Relaxation of a shock in a biased exclusion process with up to 2 particles a site

A particle hops from a site with a to a neighbour with b at rate u(a)v(b) times 2/3 to the right and 1/3 to the left, where u(1…2) = 1, 1 and v(0…1) = 1, 1. Detailed balance makes minus the generator similar to a symmetric H = Σhᵢ on the infinite chain. Bound Δ, the infimum of its positive spectrum over finite changes to the empty chain, the full chain and the kink that is empty on the left and full on the right.

All bounds are rounded outwards (lower ones down, upper ones up). The percentage width comes from the printed bounds, as does the percentage after “more than”, which is rounded up.

By occupations, minus the generator has these nonzero blocks on one bond:
01 10 (and 1 more with this spectrum): [[1,−1], [−2,2]]/3, eigenvalues 0, 1
02 11 20: [[1,−1,0], [−2,3,−1], [0,−2,2]]/3, characteristic polynomial x(9x² − 18x + 7), eigenvalues 0, (3 − √2)/3, (3 + √2)/3
The largest eigenvalue of any block is at most 3/2. The slowest blocks on two bonds are
001 010 100 (and 1 more with this spectrum): [[1,−1,0], [−2,3,−1], [0,−2,2]]/3, characteristic polynomial x(9x² − 18x + 7), eigenvalues 0, (3 − √2)/3, (3 + √2)/3
002 011 020 101 110 200 (and 1 more with this spectrum): [[1,−1,0,0,0,0], [−2,4,−1,−1,0,0], [0,−2,3,0,−1,0], [0,−2,0,3,−1,0], [0,0,−2,−2,5,−1], [0,0,0,0,−2,2]]/3, eigenvalues 0, 1/3, 2/3, 1, 5/3, …
012 021 102 111 120 201 210: [[2,−1,−1,0,0,0,0], [−2,3,0,−1,0,0,0], [−2,0,3,−1,0,0,0], [0,−2,−2,6,−1,−1,0], [0,0,0,−2,3,0,−1], [0,0,0,−2,0,3,−1], [0,0,0,0,−2,−2,4]]/3, characteristic polynomial x(x − 1)²(81x⁴ − 486x³ + 981x² − 756x + 164), eigenvalues 0, 0.350, 1 (×2), 1.24, 1.76, …

Upper bounds. A lone particle or hole has the band w(1 − (2√2/3)cos k), with w = 1, so Δ ≤ 0.0571910. A kink's sector has exactly one zero mode, so by min–max the second level of any truncation is at least Δ. The configurations …0022…, …001122…, …0010122…, …002022…, …0012122… give [[1,−1,0,0,0], [−2,5,−1,−1,−1], [0,−2,5,0,0], [0,−2,0,4,0], [0,−2,0,0,5]]/3, whose lowest level is about 0.125 and whose second is at most 0.919. A droplet, a few particles in the empty chain or holes in the full one, has no zero mode, so its first level counts. It is taken up to translation, at k = 0. Keeping more and more configurations, and leaving out sectors that repeat a last bound:
sector of | configurations kept | Δ ≤ | seconds, including any abandoned larger truncations
…0022… | 5, 19, 147 | 0.919, 0.419, 0.197 | 0.8
…00122… | 6, 22, 164 | 0.862, 0.468, 0.226 | 0.8
…00200… | 3, 5, 9, 15, 31 | 0.270, 0.170, 0.128, 0.116, 0.112 | 0.04
…002100… | 8, 19, 53, 134, 526 | 0.381, 0.238, 0.181, 0.165, 0.161 | 1

Lower bounds. Let εₘ be the least nonzero level of m consecutive terms with open ends. Terms more than 1 apart commute, so their products are ≥ 0, and ‖h‖ ≤ 3/2. Squaring the block and adding its translates, as Knabe did, then gives Δ ≥ (mεₘ − 3/2)/(m − 1), which no length below makes positive. More flexibly, a semidefinite program makes Σᵢⱼhᵢhⱼ/(m − |i − j|) − γΣhᵢ/m + Y⊗1 − 1⊗Y ≥ 0 on the block, where Y acts on the excited states of m − 1 terms, within each class of strings that they connect. Over all translates Y cancels and only distant products are missing, so H² ≥ γH and Δ ≥ γ.
m | largest matrix | εₘ ≥ | particles in it | unknowns in Y | γ | seconds
2 | 7 | 1/3 | 2 | 5 | 0.0172 | 0.03
3 | 19 | 0.2268 | 4 | 57 | 0.0541 | 0.04
4 | 51 | 0.1761 | 4 | 513 | 0.0571882 | 0.3
5 | 141 | 0.1450 | 6 | – | not run | 0.04
6 | 393 | 0.1260 | 6 | – | not run | 0.4

What mattered at m = 4. Each version of that inequality is limited by a worst block state (uncertified), whose products at distance 0, 1, … add up to about the best γ, in units of its energy. With Y = 0 it has 15, 35, 35, 15% of its energy on successive terms (averaged over degenerate states), whereas Y forces equal shares.
version | % of its energy in the leading parts of h, by particles n on the bond | products by distance | γ
Y = 0 | n = 2: 38.8, n = 1: 30.6, n = 3: 30.6 | 0.834, −0.863, ≈0, ≈0 | none
no products beyond distance 1 | n = 1: 37, n = 3: 37, n = 2: 26 | 0.8843, −0.8304 | 0.0538
full | n = 1: 49.5, n = 3: 49.5, n = 2: 1.0 | 0.9956, −0.9385, 0.0001, ≈0 | 0.0571882

So 0.0571882 ≤ Δ ≤ 0.0571910, a width of 0.0049% of the upper bound. No kink or droplet has a positive level more than 0.0049% below the lower of the lone particle's and hole's bands.